Barta's bound for the XXZ model on a 12-site fragment of the simple cubic lattice

For 12 spins 1/2, H = Σ (SᵢˣSⱼˣ + SᵢʸSⱼʸ + 2 SᵢᶻSⱼᶻ) over 16 bonds: 1–2, 1–7, 2–3, 2–8, 3–4, 3–9, 4–10, 5–6, 5–8, 6–9, 7–8, 8–9, 8–11, 9–10, 9–12, 11–12. Bound the lowest energy E with total Sᶻ = 0, and the step from E to the lowest energy with Sᶻ = 1.

Bounds are rounded outwards (lower ones down, upper ones up) unless marked “about”, and the stars' minima are rounded down. Errors and the step's range come from the printed bounds.

Rotating the sublattice {1,3,6,8,10,12} by π about z (Marshall) makes every exchange element −1/2, so E ≥ min Hψ/ψ for any ψ > 0 on the 924 configurations with 6 spins down. If a counts antiparallel bonds, ψ = 1 has Hψ/ψ = 8 − 1.5a. As a is at most 16 and averages 16×2×6×6/(12×11) = 96/11, −16 ≤ E ≤ −5.090.

Take ψ = tᵃ with t = 1.37. Exchanging an antiparallel bond's spins adds −½t^(the change in a) to the diagonal energy. The worst configuration at each a:
a | configurations | down spins of the worst | Hψ/ψ
16 | 2 | {2,4,5,7,9,11} | −8 − ½(4t⁻² + 2t⁻³ + t⁻⁴ + 6t⁻⁵ + 2t⁻⁶ + t⁻⁸) ≥ −10.410
14 | 8 | {2,4,6,7,9,11} | −6 − ½(t² + 3t⁻² + 6t⁻³ + 4t⁻⁴) ≥ −9.473
13 | 4 | {2,3,5,7,9,11} | −5 − ½(t³ + 2t⁻¹ + 3t⁻² + 2t⁻³ + t⁻⁴ + 3t⁻⁵ + t⁻⁶) ≥ −8.733
12 | 54 | {1,4,5,8,9,11} | −4 − ½(t² + t + 2 + 2t⁻¹ + 3t⁻² + 3t⁻³) ≥ −8.736
11 | 84 | {2,4,5,8,9,11} | −3 − ½(t⁵ + t + 2 + 2t⁻² + 4t⁻³ + t⁻⁴) ≥ −8.551
10 | 128 | {2,3,4,5,7,11} | −2 − ½(t⁶ + t² + 2 + t⁻¹ + 2t⁻² + 3t⁻³) ≥ −8.726
9 | 200 | {3,5,7,8,9,10} | −1 − ½(2t³ + 2t² + t + 3 + t⁻¹) ≥ −7.999
8 | 216 | {2,4,5,7,8,11} | −½(t⁸ + 2t² + 3 + 2t⁻¹) ≥ −10.312
7 | 148 | {2,3,4,5,8,11} | 1 − ½(2t⁴ + 2t³ + 3t²) ≥ −7.910
6 | 60 | {1…6} | 2 − ½(2t⁴ + 2t³ + 2t²) ≥ −5.972
5 | 12 | {1,2,3,5,7,8} | 3 − ½(t⁴ + t³ + 2t² + t) ≥ −2.609
4 | 8 | {1,2,5,7,8,11} | 4 − ½(t⁸ + t⁴ + 2t²) ≥ −5.844
So E ≥ −10.410. Raising t worsens the row a = 8, and lowering it a = 16. Numerically, those values of a hold 0.81% and 63% of the true state's weight.

For comparison, a star of d bonds with Sᶻ = m has its lowest level at −Δ/4 − ½√((d+1)²/4 + (Δ² − 1)m²) if |m| ≤ (d − 1)/2, where Δ = 2 is the zz coupling. Its polarized states, at Δd/4, lie higher. H is the sum of the stars of 2, 3 and 5 bonds around {1,3,6,8,10,12}, with the minima −0.5 − ½√(1.5² + 3×0.5²), −0.5 − ½√(2² + 3×1²) and −0.5 − ½√(3² + 3×2²), so E ≥ −4×1.367 − 1.823 − 2.792 = −10.083.

The eigenvector certifies −9.17950 ≤ E ≤ −9.17949. Barta's and Rayleigh's bounds, each optimized, with parameters counted after symmetry and errors relative to that upper end:
  tᵃ (1 parameter): −10.397 (13%) and −8.780 (4.4%)
  a factor per bond (8 parameters): −9.837 (7.2%) and −8.941 (2.6%)
  + pairs at distance 2 (17 parameters): −9.387 (2.3%) and −9.128 (0.56%)
  + all pairs (22 parameters): −9.349 (1.8%) and −9.142 (0.41%)
Rayleigh's best t is about 1.962, and at its unrounded value Barta's bound is about −116.9.

With 5 spins down, such functions give [−7.925, −7.576]. So by them alone the step lies between −7.925 + 9.142 = 1.217 and −7.576 + 9.349 = 1.773. That sector's eigenvector certifies [−7.63891, −7.63890], and the two eigenvectors narrow the difference to [1.54058, 1.5406].